A negative trion: a moment bootstrap for the energy, and which identities to add

Particles 1, 2 and 3 move with masses 1, 1 and 10 and charges −1, −1 and 1, and their centre of mass is at rest. The distances of 1 and 2 from 3 are a and b, and from each other u. Throughout, ∇² stands for Σ∇ᵢ²/mᵢ and ∇f·∇g for Σ∇ᵢf·∇ᵢg/mᵢ, summed over the moving particles. E is the ground-state energy. In units with ħ = 1, in which the Coulomb energy of unit charges at unit distance is 1,
  H = −∇²/2 + V, with V = −1/a − 1/b + 1/u.
A large variational calculation gives E ≈ −0.47748 (computed), and the continuum starts at −5/11. The task is to prove a lower bound without a basis set.

The configurations are |a − b| ≤ u ≤ a + b. The cosines of the triangle's angles at 1, 2 and 3 are c₁ = (a² + u² − b²)/(2au), c₂ = (b² + u² − a²)/(2bu) and c = (a² + b² − u²)/(2ab). The lowest state is unique and has no nodes, so it is a function of a, b and u that is symmetric in a and b. With Δ = ∇²,
  |∇a|² = 11/10, |∇b|² = 11/10, |∇u|² = 2, ∇a·∇b = c/10, ∇a·∇u = c₁, ∇b·∇u = c₂, Δa = 11/(5a), Δb = 11/(5b), Δu = 4/u.

Let ψ be the lowest state, ⟨X⟩ the mean of X with weight |ψ|², and g = ∇ ln ψ. For any function f, ⟨f(H − E)⟩ = 0, which after integrating by parts reads
  ⟨f|g|²/2 + f(V − E) − Δf/4⟩ = 0.
For any vector field Y, integrating by parts gives
  ⟨Y·g + div Y/2⟩ = 0,
where div(h∇v) = ∇h·∇v + hΔv. Here Y and ∇f must stay bounded near the charges, have no jumps, and grow at most like a power, so that no boundary term is left. The bootstrap keeps a few of these identities, forgets that they come from a wave function, and allows any probability distribution of the configuration and of g that satisfies them. The bound is the lowest energy of any allowed distribution. An identity that this distribution already satisfies can't improve it alone. One that it violates may not either, if other distributions tie with it. To prove a bound, add the identities with multipliers, so that f and Y become sums, and κ multiplies the virial theorem, ⟨|g|²/2 − V′/2⟩ = 0, where V′ is the derivative of V with respect to a dilation, which multiplies each term by its degree in length. Completing the square in g gives
  ⟨f(V − E) − κV′/2 − Δf/4 + div Y/2 − |Y|²/(2(f + κ))⟩ ≤ 0, provided that f ≥ 0 and f + κ ≥ 0.
So if the function in these brackets is nowhere negative with E₀ in place of E, then (E − E₀)⟨f⟩ ≥ 0, and E ≥ E₀. “Proved” means that this was verified rigorously for all configurations by Bernstein subdivision. Proved bounds are rounded down, and the gaps and their percentages come from the bounds and E as printed. Limits are for ε → 0⁺, and a vanishing probability can still add to a mean that is large there. The distributions are rounded, so they meet even the kept identities only to within about 3% of their terms.

Each round scans a list of 25 simple identities for single additions, taking each f with its matching Y. It also looks for groups, by adding all the identities up to some degree and, if they gain, dropping the least useful in turn. It sets aside additions that gain too little, are numerically doubtful, or would bring more than 8 new identities or 20 in all. Of the rest it keeps the one with the largest estimate of ln(old gap/new gap)/(n + 1), even if another has a better bound. Here n is the number of identities added, and the gap is to the computed E. Any other additions shown are picked afterwards, and only if their bounds are worse and don't nearly tie. The tests on the distributions also come afterwards, and play no part in the choice.

Start with (1) and (2):
  (1) f = 1: ⟨|g|²⟩/2 − ⟨1/a⟩ − ⟨1/b⟩ + ⟨1/u⟩ − E = 0.
  (2) Y = ∇a + ∇b: ⟨∇a·g⟩ + ⟨∇b·g⟩ + 11⟨1/a⟩/10 + 11⟨1/b⟩/10 = 0.
With f = 1 and Y = 0.91∇a + 0.91∇b, E ≥ −1 is proved, which leaves a gap of 0.52 to the computed E.
The allowed distribution with the lowest energy is about this one (computed), which no wave function has:
  probability 1 at a = 1/ε + 2, b = 2, u = 1/ε (particle 1 far away, in line on the same side of 3), with g = −0.91∇a − 0.91∇b
  probability 1.5ε at a = 2 + ε, b = ε, u = 2 (particle 2 at 3, in line on the same side of 3), with g = −0.91∇a − 0.91∇b

Round 1. Some of the candidate identities, tested on this distribution with E = −1:
  (3) f = u: ⟨u|g|²⟩/2 − ⟨1/u⟩ + 1 − ⟨u/a⟩ − ⟨u/b⟩ − E⟨u⟩ = 0.
    Here the left side tends to +∞.
  (4) Y = u∇a + u∇b: ⟨u∇a·g⟩ + ⟨u∇b·g⟩ + ⟨c₁ + c₂⟩/2 + 11⟨u/a⟩/10 + 11⟨u/b⟩/10 = 0.
    Here the left side tends to −∞.
  (5) f = a + b: ⟨(a + b)|g|²⟩/2 − 11⟨1/a⟩/20 − 11⟨1/b⟩/20 − 2 − ⟨a/b⟩ + ⟨a/u⟩ − ⟨b/a⟩ + ⟨b/u⟩ − E⟨a + b⟩ = 0.
    Here the left side tends to +∞.
  (6) Y = a∇b + b∇a: ⟨b∇a·g⟩ + ⟨a∇b·g⟩ + 11⟨a/b⟩/10 + 11⟨b/a⟩/10 + ⟨c⟩/10 = 0.
    Here the left side tends to −∞.
  (7) The virial theorem, from ⟨[H, G]⟩ = 0 for the generator G of dilations: ⟨|g|²⟩/2 − ⟨1/a⟩/2 − ⟨1/b⟩/2 + ⟨1/u⟩/2 = 0.
    Here the left side is 0.99 + 0 − 1.00 + 0 ≈ −0.01.
Adding identities to those kept so far would give (computed):
  (3) and (4): no gain (meaning under about 1% of what is left to gain)
  (5) and (6): E ≥ −0.58
  (7): no gain
Keep (5) and (6). With f = 1 + 0.178a + 0.178b and Y = (1 + 0.18b)∇a + (1 + 0.18a)∇b, E ≥ −0.576 is proved, which leaves a gap of 0.099.
The allowed distribution with the lowest energy is about this one (computed), which no wave function has:
  probability 0.8 at a = 2.15, b = 1.55, u = 3.7 (in line on opposite sides of 3), with g = −0.771∇a − 0.836∇b
  probability 0.2 at a = 5.05, b = 0.63, u = 4.42 (in line on the same side of 3), with g = −0.554∇a − 0.949∇b
  probability 0.25ε² at a = ε + ε², b = ε², u = ε (both at 3, in line on the same side of 3), with g = −∇a − ∇b

Round 2. Some of the candidate identities, tested on this distribution with E = −0.576:
  (7) as above.
    Here the left side is 0.661 − 0.206 − 0.542 + 0.131 ≈ 0.044.
  (3) as above.
    Here the left side is 2.55 − 0.26 + 1.00 − 1.55 − 3.31 + 2.21 ≈ 0.64.
  (4) as above.
    Here the left side is −2.89 − 3.47 + 0.80 + 1.71 + 3.64 ≈ −0.21.
  (8) Y = u∇u: ⟨u∇u·g⟩ + 3 = 0.
    Here the left side is −4.41 + 3.00 ≈ −1.41.
  (9) Y = a∇a + b∇b: ⟨a∇a·g⟩ + ⟨b∇b·g⟩ + 33/10 = 0.
    Here the left side is −2.03 − 1.18 + 3.30 ≈ 0.09.
  (10) f = u²: ⟨u²|g|²⟩/2 − 3 − ⟨u²/a⟩ − ⟨u²/b⟩ + ⟨u⟩ − E⟨u²⟩ = 0.
    Here the left side is 9.9 − 3.0 − 5.9 − 13.3 + 3.8 + 8.6 ≈ 0.1.
  (11) Y = u²∇a + u²∇b: ⟨u²∇a·g⟩ + ⟨u²∇b·g⟩ + 11⟨u²/a⟩/10 + 11⟨u²/b⟩/10 + ⟨u(c₁ + c₂)⟩ = 0.
    Here the left side is −11.1 − 13.5 + 6.5 + 14.6 + 5.9 ≈ 2.4.
  (12) Y = ∇u: ⟨∇u·g⟩ + 2⟨1/u⟩ = 0.
    Here the left side is −1.21 + 0.52 ≈ −0.69.
Adding identities to those kept so far would give (computed):
  (7): E ≥ −0.573
  (3), (4), (8) and (9): E ≥ −0.518
  (9): E ≥ −0.574
  (10) and (11): no gain
  (12): E ≥ −0.570
Keep (3), (4), (8) and (9). Leaving one of them out would give, for example (computed):
  (3), (4) and (8) alone: E ≥ −0.540
  (3), (4) and (9) alone: E ≥ −0.541
With f = 1 + 0.017a + 0.017b + 0.698u and Y = (1 − 0.23a + 0.25b + 0.4u)∇a + (1 + 0.25a − 0.23b + 0.4u)∇b + 0.032u∇u, E ≥ −0.52 is proved, which leaves a gap of 0.043.

Round 3. Some of the candidate identities:
  (13) Y = a∇u + b∇u: ⟨(a + b)∇u·g⟩ + ⟨c₁ + c₂⟩/2 + 2⟨a/u⟩ + 2⟨b/u⟩ = 0.
  (14) f = a² + b²: ⟨(a² + b²)|g|²⟩/2 − 33/10 − ⟨a²/b⟩ + ⟨a²/u⟩ − ⟨a⟩ − ⟨b²/a⟩ + ⟨b²/u⟩ − ⟨b⟩ − E⟨a² + b²⟩ = 0.
  (15) Y = a²∇b + b²∇a: ⟨b²∇a·g⟩ + ⟨a²∇b·g⟩ + 11⟨a²/b⟩/10 + 11⟨b²/a⟩/10 + ⟨ac⟩/10 + ⟨bc⟩/10 = 0.
  (16) Y = a²∇a + b²∇b: ⟨a²∇a·g⟩ + ⟨b²∇b·g⟩ + 11⟨a⟩/5 + 11⟨b⟩/5 = 0.
Adding identities to those kept so far would give (computed):
  (13): no gain
  (12): no gain
  (7): E ≥ −0.517
  (14), (15) and (16): E ≥ −0.505
Keep (14), (15) and (16). Leaving one of them out would give, for example (computed):
  (14) and (15) alone: E ≥ −0.507
With f = 1 − 0.158a − 0.158b + 0.81u + 0.066a² + 0.066b² and Y = (0.84 − 0.19a + 0.123b + 0.47u + 0.015a² + 0.06b²)∇a + (0.84 + 0.123a − 0.19b + 0.47u + 0.06a² + 0.015b²)∇b + 0.035u∇u, E ≥ −0.507 is proved, which leaves a gap of 0.030.
The allowed distribution with the lowest energy is about this one (computed), which no wave function has:
  probability 0.66 at a = 4.35, b = 1.24, u = 4.12 (71° apart as seen from 3), with g = −0.516∇a − 0.881∇b − 0.03∇u
  probability 0.34 at a = 2.4, b = 0.77, u = 3.17 (in line on opposite sides of 3), with g = −0.6∇a − 0.813∇b − 0.032∇u
  probability 1.1ε³ at a = 1/ε + ε, b = ε, u = 1/ε (particle 2 at 3, particle 1 far away, in line on the same side of 3), with g = −0.23∇a − 0.909∇b
  probability 1.1ε⁴ at a = 1/ε² + 1/ε, b = 1/ε, u = 1/ε² (both far away, in line on the same side of 3), with g = −0.23∇a − 0.909∇b
  probability 0.079ε² at a = ε + ε², b = ε², u = ε (both at 3, in line on the same side of 3), with g = −0.84∇a − 0.84∇b
  probability 0.066ε at a = 2 + ε, b = ε, u = 2 (particle 2 at 3, in line on the same side of 3), with g = −0.569∇a − 0.882∇b − 0.027∇u
  probability 0.06ε at a = 1.3 + ε, b = 1.3, u = ε (particles 1 and 2 together), with g = −1.08∇a − 1.08∇b

Round 4. Some of the candidate identities, tested on this distribution with E = −0.507:
  (12) as above.
    Here the left side is −0.845 + 0.655 ≈ −0.190.
  (7) as above.
    Here the left side is 0.588 − 0.147 − 0.559 + 0.164 ≈ 0.046.
  (17) Y = ab∇a + ab∇b: ⟨ab∇a·g⟩ + ⟨ab∇b·g⟩ + ⟨a(33 + c)⟩/20 + ⟨b(33 + c)⟩/20 = 0.
    Here the left side is −2.61 − 4.05 + 6.09 + 1.78 ≈ 1.21.
  (13) as above.
    Here the left side is −3.51 + 0.64 + 2.06 + 0.72 ≈ −0.09.
Adding identities to those kept so far would give (computed):
  (12): E ≥ −0.5023
  (17): E ≥ −0.5024
  (7): E ≥ −0.5029
  (7), (12) and (13): E ≥ −0.4967
Keep (7), (12) and (13). Leaving one of them out would give, for example (computed):
  (7) and (12) alone: E ≥ −0.4984
  (12) and (13) alone: E ≥ −0.5009
With f = 1 − 0.163a − 0.163b + 0.83u + 0.088a² + 0.088b², Y = (1.283 − 0.17a + 0.21b + 0.4u + 0.018a² + 0.08b²)∇a + (1.283 + 0.21a − 0.17b + 0.4u + 0.08a² + 0.018b²)∇b + (−0.3 + 0.03a + 0.03b + 0.054u)∇u and κ = 1, E ≥ −0.4976 is proved, which leaves a gap of 0.020.

Round 5. Some of the candidate identities:
  (18) f = au + bu: ⟨(au + bu)|g|²⟩/2 − ⟨c₁ + c₂⟩/2 − ⟨a/u⟩ − 11⟨u/a⟩/20 − ⟨b/u⟩ − 11⟨u/b⟩/20 + ⟨a⟩ − ⟨au/b⟩ − ⟨bu/a⟩ + ⟨b⟩ − 2⟨u⟩ − E⟨au + bu⟩ = 0.
  (19) Y = au∇b + bu∇a: ⟨bu∇a·g⟩ + ⟨au∇b·g⟩ + 11⟨au/b⟩/10 + 11⟨bu/a⟩/10 + ⟨ac₂⟩/2 + ⟨bc₁⟩/2 + ⟨uc⟩/10 = 0.
  (20) Y = au∇a + bu∇b: ⟨au∇a·g⟩ + ⟨bu∇b·g⟩ + 33⟨u⟩/10 + ⟨ac₁⟩/2 + ⟨bc₂⟩/2 = 0.
  (21) f = ab: ⟨ab|g|²⟩/2 − 11⟨a/b⟩/20 − 11⟨b/a⟩/20 − ⟨a⟩ + ⟨ab/u⟩ − ⟨b⟩ − ⟨c⟩/20 − E⟨ab⟩ = 0.
Adding identities to those kept so far would give (computed):
  (10), (11), (18), (19), (20) and (21): E ≥ −0.4904
  (17): E ≥ −0.4958
  (17) and (21): E ≥ −0.4957
Keep (10), (11), (18), (19), (20) and (21). Leaving one of them out would give, for example (computed):
  (10), (11), (18), (19) and (20) alone: E ≥ −0.4919
  (10), (11), (18), (19) and (21) alone: E ≥ −0.4933
With f = 1 + 0.013a + 0.013b + 0.597u + 0.0474a² − 0.04ab + 0.26au + 0.0474b² + 0.26bu − 0.204u², Y = (1.645 − 0.04a + 0.385b + 0.28u − 0.075a² + 0.2au + 0.11b² + 0.09bu − 0.106u²)∇a + (1.645 + 0.385a − 0.04b + 0.28u + 0.11a² + 0.09au − 0.075b² + 0.2bu − 0.106u²)∇b + (−0.56 + 0.09a + 0.09b − 0.065u)∇u and κ = 1.6, E ≥ −0.4908 is proved, which leaves a gap of 0.013.

With 20 identities, the gap is 2.5% of the first one, and 58% of the binding energy.